Density-matrix conditions for a hexagonal prism in the Hubbard model

The 12 sites have one orbital each, and the 18 bonds are 1–2–3–4–5–6, 7–8–9–10–11–12, 1–6, 1–7, 2–8, 3–9, 4–10, 5–11, 6–12 and 7–12. The Hamiltonian is H = −Σ tᵢⱼhᵢⱼ + U Σ nᵢ↑nᵢ↓, where hᵢⱼ = Σσ (c†ᵢσ cⱼσ + h.c.) hops along a bond. The hopping tᵢⱼ is 0.5 on 1–7, 2–8, 3–9, 4–10, 5–11 and 6–12, and 1 on the other bonds, with U = 2.

We bound E₀, the lowest energy of this finite lattice model with 11 electrons and any spin, by minimizing ⟨H⟩ under conditions that every two-electron density matrix obeys. The dual solutions are verified in interval arithmetic.

Bounds are rounded outwards (lower ones down, upper ones up, after a tiny safety margin that can shift even round values). Gaps, gains and their percentages come from the printed numbers.

The one-electron levels are ±2.500, ±1.500 (three times) and ±0.500 (twice), so 11 free electrons leave an open shell, with three in the two orbitals at −0.500. The best determinant found gives E₀ ≤ −10.5230 and a Lanczos vector of spin 1/2 over 731,808 determinants gives E₀ ≤ −11.2758, a correlation energy of 0.7528.

Averaged over spin rotations and the 24 permutations of the sites that preserve H, the one- and two-electron density matrices have 304 distinct entries, which fix ⟨H⟩ and are tied by ⟨Σnᵢ⟩ = 11 and ⟨c†c(Σnᵢ − 11)⟩ = 0. Condition D asks for ⟨A†A⟩ ≥ 0 for every combination A of products cc, which gives blocks of 78 singlet and 66 triplet pairs. Alone, it lets all 55 electron pairs take the ground state of two electrons with the one-body terms divided by 10. That energy is at least −0.4731 for a singlet and −0.4001 for a triplet, so E₀ ≥ 55×(−0.4731) = −26.0205. This puts 10.07 electrons in one orbital.

Q does the same for c†c†, and G for c†c less a constant, with 144 charge and 144 spin operators. T1 and T2 ask for ⟨A†A + AA†⟩ ≥ 0 with A made of ccc or of c†cc, in which three-electron terms cancel. Here their terms lie on at most two sites or on one of the 36 connected triples. Symmetry splits the blocks further.

conditions | largest block | seconds | E₀ ≥ | gap/correlation energy
DQ | 16 | 0.2 | −13.201 | 256%
DG | 20 | 0.5 | −11.717 | 59%
DQG | 20 | 0.9 | −11.6105 | 44%
DQG + T1 | 27 | 1.1 | −11.5753 | 40%
DQG + T2 terms within a bond | 20 | 0.8 | −11.6105 | 44%
DQG + T2 terms on any two sites | 56 | 1.4 | −11.6034 | 44%
DQG + T1 + T2 | 83 | 4.8 | −11.5259 | 33%
DQG at Sᶻ = ½, without the spin average | 40 | 5.4 | −11.5563 | 37%

The optima found violate the missing conditions by these lowest eigenvalues, for A with a unit vector of coefficients over distinct products of spin orbitals.

optimum | Q (singlet, triplet) | G (charge, spin) | T1 (spin ½, 3/2) | T2 (spin ½, 3/2)
D | −4.2, −4.2 | −5.6, −45 | −3.5, −2.2 | −15, −14
DQ | imposed | −0.35, −0.36 | −0.060, −0.010 | −0.38, −0.31
DG | −0.28, −0.011 | imposed | −0.054, ≥ 0 | −0.062, −0.0070
DQG | imposed | imposed | −0.0087, ≥ 0 | −0.0085, −0.0079
DQG + T1 | imposed | imposed | imposed | −0.0057, −0.0065

A most violated T2 operator at the DQG optimum has 24%, 52% and 24% of its weight on one, two and three sites. Of the 0.0846 that T1 and T2 gain together, T1 alone brings 42% and T2 within bonds 0%. Taking one block out of DQG lowers its unrounded bound by 0.290 for G's spin block, 0.110 for D's singlets, 0.101 for Q's singlets, 0.093 for G's charge block, 0.020 for D's triplets and 0.002 for Q's triplets. Some of the uncertified optimal moments compare with the symmetry-averaged trial state's as follows.

moment | DQ | DQG | all five | trial state
⟨n₁↑n₁↓⟩ | 0.052 | 0.120 | 0.128 | 0.144
⟨h₁₂⟩ | 1.163 | 1.155 | 1.161 | 1.183
⟨h₁₇⟩ | 0.167 | 0.211 | 0.227 | 0.181
⟨S₁·S₂⟩ | −0.493 | −0.229 | −0.223 | −0.206
⟨S₁·S₇⟩ | −0.0002 | −0.013 | −0.013 | −0.003
natural occupation 5 | 1.435 | 1.389 | 1.378 | 1.446
natural occupation 6 | 1.435 | 1.389 | 1.378 | 1.446
natural occupation 7 | 0.065 | 0.116 | 0.120 | 0.072

As the electron number N varies, the first three rungs give these lower bounds.

N | best determinant | trial spin | E₀ ≤ | DQ | DG | DQG | last gap/correlation energy
7 | −10.529 | 1/2 | −10.952 | −11.758 | −11.232 | −11.137 | 44%
8 | −11.333 | 0 | −11.864 | −12.885 | −12.038 | −12.020 | 29%
9 | −11.182 | 1/2 | −11.773 | −13.216 | −12.175 | −12.095 | 54%
10 | −10.999 | 1 | −11.633 | −13.311 | −12.056 | −11.964 | 52%
11 | −10.5230 | 1/2 | −11.2758 | −13.201 | −11.717 | −11.6105 | 44%
12 | −10.010 | 0 | −10.864 | −12.823 | −11.094 | −11.039 | 20%
13 | −8.523 | 1/2 | −9.275 | −11.201 | −9.823 | −9.611 | 45%